Ground state of a quantum graph with two independent loops and nine Dirichlet ends

The wires are AB, BC, CD, CF, DE, EG, FH, GL, HI, HJ, IM, JK, JL, KN, LM, BO, CO, DO, EO, FO, GO, IO, KO, MO of length 1. On each, the Hamiltonian is −d²/dx². At an end marked O, ψ = 0. At the vertices A to N, ψ is continuous and its outgoing slopes add up to zero. Bound the lowest level λ₁.

Bounds are rounded outwards (lower ones down, upper ones up), and the tabulated energies are rounded up. Gaps come from the printed bounds.

The total length is 24, and cutting AB or KN would isolate a part from O, so rearrangement onto an interval with one free end gives λ₁ ≥ π²/2304 ≥ 0.00428.

The torsion function w solves −w″ = 1. Its vertex values, named after the vertices, obey Σ(own − neighbour's)/ℓ = Σℓ/2, summed over a vertex's wires, of lengths ℓ:

2A − 2B = 1
−2A + 6B − 2C = 3
−B + 4C − D − F = 2
−2C + 6D − 2E = 3
−2D + 6E − 2G = 3
−2C + 6F − 2H = 3
−2E + 6G − 2L = 3
−2F + 6H − 2I − 2J = 3
−2H + 6I − 2M = 3
−2H + 6J − 2K − 2L = 3
−2J + 6K − 2N = 3
−2G − 2J + 6L − 2M = 3
−2I − 2L + 6M = 3
−2K + 2N = 1

So (A, B, C, D, E, F, G, H, I, J, K, L, M, N) = (1146, 917, 918, 812, 831, 1027, 994, 1476, 1080, 1634, 1275, 1464, 1077, 1504)/458.

wire | ℓ | w, with x from the first end | maximum | ∫w | ∫w²
AB | 1 | 573/229 − x²/2 | 2.502 at A | 2.336 | 5.48
BC | 1 | 917/458 + 115x/229 − x²/2 | 2.128 at x = 115/229 | 2.087 | 4.36
CD | 1 | 459/229 + 123x/458 − x²/2 | 2.040 at x = 123/458 | 1.972 | 3.89
CF | 1 | 459/229 + 169x/229 − x²/2 | 2.277 at x = 169/229 | 2.207 | 4.88
DE | 1 | 406/229 + 124x/229 − x²/2 | 1.920 at x = 124/229 | 1.877 | 3.52
EG | 1 | 831/458 + 196x/229 − x²/2 | 2.181 at x = 196/229 | 2.076 | 4.32
FH | 1 | 1027/458 + 339x/229 − x²/2 | 3.223 at H | 2.816 | 8.01
GL | 1 | 497/229 + 699x/458 − x²/2 | 3.197 at L | 2.767 | 7.74
HI | 1 | 738/229 − 167x/458 − x²/2 | 3.223 at H | 2.874 | 8.32
HJ | 1 | 738/229 + 387x/458 − x²/2 | 3.580 at x = 387/458 | 3.479 | 12.11
IM | 1 | 540/229 + 113x/229 − x²/2 | 2.480 at x = 113/229 | 2.438 | 5.95
JK | 1 | 817/229 − 65x/229 − x²/2 | 3.568 at J | 3.259 | 10.67
JL | 1 | 817/229 + 59x/458 − x²/2 | 3.576 at x = 59/458 | 3.465 | 12.02
KN | 1 | 1275/458 + x − x²/2 | 3.284 at N | 3.117 | 9.74
LM | 1 | 732/229 − 79x/229 − x²/2 | 3.197 at L | 2.857 | 8.23
BO | 1 | 917/458 − 344x/229 − x²/2 | 2.002 at B | 1.084 | 1.51
CO | 1 | 459/229 − 689x/458 − x²/2 | 2.004 at C | 1.086 | 1.51
DO | 1 | 406/229 − 583x/458 − x²/2 | 1.773 at D | 0.970 | 1.20
EO | 1 | 831/458 − 301x/229 − x²/2 | 1.814 at E | 0.991 | 1.26
FO | 1 | 1027/458 − 399x/229 − x²/2 | 2.242 at F | 1.205 | 1.87
GO | 1 | 497/229 − 765x/458 − x²/2 | 2.170 at G | 1.168 | 1.76
IO | 1 | 540/229 − 851x/458 − x²/2 | 2.358 at I | 1.262 | 2.06
KO | 1 | 1275/458 − 523x/229 − x²/2 | 2.784 at K | 1.475 | 2.82
MO | 1 | 1077/458 − 424x/229 − x²/2 | 2.352 at M | 1.259 | 2.05

For a positive function, the least value of −w″/w is a lower bound (Barta), so λ₁ ≥ 1/max w ≥ 0.2793. As a trial state, w gives λ₁ ≤ ∫w/∫w² ≈ 50.13/125.3, at most 0.4001.

Grounding one more vertex (ψ = 0 there) gives a lowest level of at most λ₂. The new torsion function peaks at 3.545 for A, 3.508 for B, 3.360 for C, 3.453 for D, 3.391 for E, 3.070 for F, 3.096 for G, 2.454 for H, 2.913 for I, 74/31 for J, 2.592 for K, 2.461 for L, 2.914 for M and 3.052 for N. With J grounded it has A = 74/31, B = 117/62, C = 55/31, D = 199/124, E = 191/124, F = 199/124, G = 47/31, H = 191/124, I = 47/31, K = 1, L = 187/124, M = 187/124, N = 3/2 and peaks at A, so Barta gives λ₂ ≥ 0.418.

The energy of w is 50.13/125.3 ≈ 0.4001, and its variance is 24/125.3 − 0.4001² ≈ 0.0315. Temple's bound is 0.4001 − 0.0315/(0.418 − 0.4001), which leaves nothing. Each further step solves −v″ = w and replaces w by v. The table gives its energy and variance, and Temple's bound both with λ₂ ≥ 0.418 and with λ₂ ≥ 0.654, which an exact count of levels proves.

step | upper | variance | lower, with 0.418 | with 0.654 | smaller gap/upper | time so far
1 | 0.4001 | 0.0315 | no bound | 0.2760 | 31% | <1 ms
2 | 0.3830 | 0.00198 | 0.3264 | 0.3756 | 1.9% | 4 ms
3 | 0.3788 | 0.00056 | 0.3645 | 0.3767 | 0.55% | 7 ms
4 | 0.37750 | 0.0001755 | 0.37316 | 0.37686 | 0.17% | 10 ms

With the bound on λ₂ at 1.73 times the last energy, this converges slowly. On a wire of length ℓ, a solution of energy k² is fixed by its end values, which allows an exact count. The number of levels below k² is Σ⌊kℓ/π⌋ plus the number of negative Gaussian pivots of the vertex matrix with diagonal Σ cot kℓ and off-diagonals −1/sin kℓ.

Here every kℓ is below π, so only the pivots count.

k | pivots, A to N | count
0.6139 | 1.42, 2.13, 4.26, 3.55, 3.41, 3.37, 3.36, 3.36, 3.36, 3.12, 3.29, 2.07, 1.16, 8.5×10⁻⁵ | 0
0.614 | 1.42, 2.13, 4.26, 3.55, 3.41, 3.37, 3.36, 3.36, 3.36, 3.12, 3.29, 2.07, 1.16, −0.0013 | 1

The count alone gives 0.37687 ≤ λ₁ ≤ 0.37700.